Free energy of the repulsive lattice gas on the kagome lattice with second neighbours

The infinite kagome lattice with second neighbours has sites A, B and C in each cell (x,y). The bonds are A–B, A–B(−1,0), A–B(0,−1), A–B(−1,1), A–C, A–C(−1,0), A–C(0,−1), A–C(1,−1), B–C, B–C(1,0), B–C(0,−1), B–C(1,−1) and their translates, where a bare letter means cell 0. Each site holds n = 0 or 1 particles. The Boltzmann weight has a factor (1/8)^(nᵢnⱼ) for each bond. Z sums these weights on a box of N sites with free boundaries. Bound p = lim (ln Z)/N, which is −βf per site.

Bounds are rounded outwards (lower ones down, upper ones up). Gaps and percentages come from the printed numbers.

Give the states 0, 1 independent probabilities (15/17, 2/17) on every site. By Gibbs–Bogoliubov, p is at least any state's entropy plus its mean log weight, here 0.36221 + 0.05536 ln(1/8), so p ≥ 0.2470.

Order the sites by y, then x, then letter, and write the weight as a product of one factor W per site, which depends on that site and on a few earlier ones, its shield. Summing over the last site turns its W into a number R(shield), and so on backwards, so each site multiplies Z by between min R and max R. Moving a positive factor from some sites in one W to their translates in another leaves p unchanged, and can make R more even. Each site is numbered 0, and its shield 1, 2, … is the first k of its list, but always includes those before the semicolon, with which it interacts.
A: C(−1,0), B(−1,0), C(1,−1), C(0,−1), B(0,−1); A(1,−1), C(2,−1), B(1,−1), C(−2,0), A(2,−1)
B: A, C(1,−1), A(1,−1), C(0,−1); C(2,−1), B(−1,0), B(1,−1), C(−1,0), A(2,−1), C(3,−1)
C: B, A, B(−1,0); C(−1,0), C(2,−1), C(1,−1), B(1,−1), C(−2,0), A(2,−1), A(−1,0)

With nothing moved, only the sites that interact with site 0 matter.
A: W = (1/8)^(n₀n₁ + n₀n₂ + n₀n₃ + n₀n₄ + n₀n₅). The 32 sums run from R(11111) = 1 + 3×10⁻⁵ ≈ 1.000 to R(00000) = 2 = 2.000.
B: W = (1/8)^(n₀n₁ + n₀n₂ + n₀n₃ + n₀n₄), so R(0000) = 2 = 2.000, R(0001) = R(0010) = R(0100) = R(1000) = 1 + 0.125 = 1.125, R(0111) = R(1011) = R(1101) = R(1110) = 1 + 0.002 = 1.002, R(1111) = 1 + 0.0002 ≈ 1.000, and otherwise R = 1.016.
C: W = (1/8)^(n₀n₁ + n₀n₂ + n₀n₃), so R(000) = 2, R(001) = R(010) = R(100) = 1 + 1/8 = 9/8, R(011) = R(101) = R(110) = 1 + 1/64 = 65/64, R(111) = 1 + 1/512 = 513/512.
Hence, rounding outwards, 1.000 × 1.000 × 513/512 ≤ e^(3p) ≤ 2.000 × 2.000 × 2, and 0.0006 ≤ p ≤ 0.694.

At k = 3, move factors from 5 of A to 0 of B; 1 of B to 0 of A; 2 of C to 0 of A; 1 of C to 0 of B; 3 of C to 0 of B and 2,3 of C to 0,2 of A.
A: W = (1/8)^(n₀n₁ + n₀n₂ + n₀n₃ + n₀n₄ + n₀n₅) · (7/5)^n₅ · (3/4)^n₀ · (2/3)^(n₀ − n₀n₂). The 32 sums run from R(11110) = 1 + 0.0002 ≈ 1.000 to R(00000) = 1 + 0.500 = 1.500.
B: W = (1/8)^(n₀n₁ + n₀n₂ + n₀n₃ + n₀n₄) · (5/7)^n₀ · (4/3)^(−n₀ + n₁) · (2/3)^n₀, so R(0000) = 1.357, R(0001) = R(0010) = R(0100) = 1.045, R(0011) = R(0101) = R(0110) = 1.006, R(0111) = 1 + 0.001 = 1.001, R(1000) = 1.333 + 0.060 = 1.393, R(1001) = R(1010) = R(1100) = 1.341, R(1011) = R(1101) = R(1110) = 1.334, R(1111) = 1.333.
C: W = (1/8)^(n₀n₁ + n₀n₂ + n₀n₃) · (3/2)^(n₂ − n₂n₃ + n₃) · (4/3)^n₁, so R(000) = 2, R(001) = R(010) = 3/2 + 3/16 = 27/16, R(011) = 3/2 + 3/128 = 195/128, R(100) = 4/3 + 1/6 = 3/2, R(101) = R(110) = 2 + 1/32 = 65/32, R(111) = 2 + 1/256 = 513/256.
Hence, rounding outwards, 1.000 × 1.000 × 3/2 ≤ e^(3p) ≤ 1.500 × 1.393 × 65/32, and 0.135 ≤ p ≤ 0.482.

Next, arbitrary moved factors are optimized for each side separately, the lower one by a local search. The upper bound is then the Markov entropy decomposition, which replaces the entropy per site by that of a site given its shield. Gaps are relative to Δ = p + 1.3863, the gain over uniformly random states, which is 1.71 at the midpoint of the best bounds.
k | shield states | p ≥ | p ≤ | gap/Δ | time
3 | 56 | 0.304 | 0.388 | 4.9% | 0.4 s
4 | 64 | 0.306 | 0.364 | 3.4% | 0.4 s
5 | 96 | 0.307 | 0.364 | 3.3% | 0.4 s
6 | 192 | 0.310 | 0.339 | 1.7% | 0.4 s
7 | 384 | 0.310 | 0.331 | 1.2% | 0.6 s
8 | 768 | 0.310 | 0.329 | 1.1% | 1 s
9 | 1,536 | 0.310 | 0.328 | 1.1% | 4 s
10 | 3,072 | 0.310 | 0.328 | 1.1% | 13 s

Adding A(1,−1) for A, B(−1,0) for B and C(1,−1) for C at k = 6 divides the gap by 2.0, while adding C(2,−1) for B and C(2,−1) for C at k = 5 removes 1.7% of it. The Bethe approximation, 0.3369, lies 0.52% of Δ above the best upper bound. At k = 7, the upper bound is 0.694 with nothing moved, 0.482 with one-site factors, 0.335 with pairs and 0.331 with triples, as with all factors.

The local distribution that attains the k = 10 upper bound has, uncertified, ⟨nᵢnⱼ⟩ = 0.006 and ⟨nᵢ⟩ = 0.166, against 0.014 and 0.118 in the product state. With an added weight w^(nᵢ) for each site, the bounds on p are these.
w | product state ≥ | k = 7 ≥ | k = 7 ≤
4/5 | 0.221 | 0.274 | 0.295
7/8 | 0.231 | 0.286 | 0.309
10/11 | 0.235 | 0.292 | 0.315
1 | 0.247 | 0.310 | 0.331
11/10 | 0.259 | 0.318 | 0.348
8/7 | 0.265 | 0.324 | 0.354
5/4 | 0.280 | 0.337 | 0.371